Anticommutation bounds for Ising bonds with mixed axes on an 11-site fragment of the face-centred cubic lattice

With Pauli matrices X, Y, Z on 11 sites, H is the sum of
XᵢXⱼ on i–j = 1–2, 1–7, 2–8, 5–6, 5–10, 6–11, 7–8, 10–11
ZᵢZⱼ on i–j = 1–8, 2–3, 2–7, 3–8, 3–9, 4–5, 4–9, 4–10, 5–11, 6–10, 8–9, 9–10
Bound its lowest eigenvalue E₀.

Bounds, including those on the stars' eigenvalues, are rounded outwards (lower ones down, upper ones up). Percentages come from the printed bounds.

The 20 terms alone give E₀ ≥ −20×1 = −20. If strings P anticommute in pairs, (Σ cP)² = Σ c². Split H into such groups, and add up their minima:
  X₁X₂ + Z₂Z₃ ≥ −√2
  X₁X₇ + Z₁Z₈ ≥ −√2
  X₂X₈ + Z₈Z₉ ≥ −√2
  X₅X₆ + Z₄Z₅ ≥ −√2
  X₅X₁₀ + Z₄Z₁₀ ≥ −√2
  X₆X₁₁ + Z₅Z₁₁ ≥ −√2
  X₇X₈ + Z₂Z₇ ≥ −√2
  X₁₀X₁₁ + Z₆Z₁₀ ≥ −√2
  the 4 terms left, one by one, ≥ −4
So E₀ ≥ −8×√2 − 4×1 ≥ −15.314.

Halving some terms between two groups does better:
  X₁X₂ + Z₂Z₇ ≥ −√2
  X₁X₇ + Z₁Z₈ ≥ −√2
  X₂X₈ + Z₂Z₃ ≥ −√2
  X₅X₆ + Z₅Z₁₁ ≥ −√2
  0.5X₅X₁₀ + Z₄Z₅ ≥ −√1.25
  0.5X₅X₁₀ + Z₄Z₁₀ ≥ −√1.25
  X₆X₁₁ + Z₆Z₁₀ ≥ −√2
  0.5X₇X₈ + Z₃Z₈ ≥ −√1.25
  0.5X₇X₈ + Z₈Z₉ ≥ −√1.25
  X₁₀X₁₁ + Z₉Z₁₀ ≥ −√2
  Z₃Z₉ ≥ −1
  Z₄Z₉ ≥ −1
So E₀ ≥ −6×√2 − 4×√1.25 − 2×1 ≥ −14.958.

Or split H into stars, each with half of each of one site's bonds. Their lowest eigenvalues are at least −1.119 for {1,6,7,11}, −1.415 for {2,5}, −1.5 for {3,4}, −1.803 for {8,10} and −2 for {9}, so E₀ ≥ −15.912.

From above, take a stabilizer state with X₁X₂ = X₁X₇ = X₂X₈ = X₅X₆ = X₅X₁₀ = X₆X₁₁ = Z₃Z₉ = Z₄Z₉ = −1. Then X₇X₈ = X₁X₂·X₁X₇·X₂X₈ = −1 and X₁₀X₁₁ = X₅X₆·X₅X₁₀·X₆X₁₁ = −1. The other 10 terms average 0, as each anticommutes with one of these (Z₁Z₈ with X₁X₂, Z₂Z₃ with X₁X₂, Z₂Z₇ with X₁X₂, Z₃Z₈ with X₂X₈, Z₄Z₅ with X₅X₆, Z₄Z₁₀ with X₅X₁₀, Z₅Z₁₁ with X₅X₆, Z₆Z₁₀ with X₅X₆, …). So E₀ ≤ −10×1 = −10.

A Lanczos vector on 2048 states certifies E₀ ≤ −11.54944. Relative to that upper bound, the groups are 30% off, the stars 38% and the stabilizer state 13%. A moment bound minimizes ⟨H⟩ requiring only ⟨O†O⟩ ≥ 0, for O in the span of 1 and:
  the 33 single Paulis (42 moments after symmetry): E₀ ≥ −17.001, 47% off
  the 20 terms, knowing only which anticommute (Lovász): E₀ ≥ −14.807, 28% off
  the terms, with their true products (90 moments): E₀ ≥ −12.001, 3.9% off
  + all strings on a site or bond (458 moments, 0.2 s): E₀ ≥ −11.54945, <0.001% off
  + products of touching terms (721 moments, 0.3 s): E₀ ≥ −11.54945, <0.001% off
  + products of any two terms (1935 moments, 3 s): E₀ ≥ −11.54945, <0.001% off

Uncertified means of each type of term:
term | Lovász | last relaxation | a ground state
XX | −0.625 | −0.803 | −0.803
ZZ | −0.818 | −0.427 | −0.427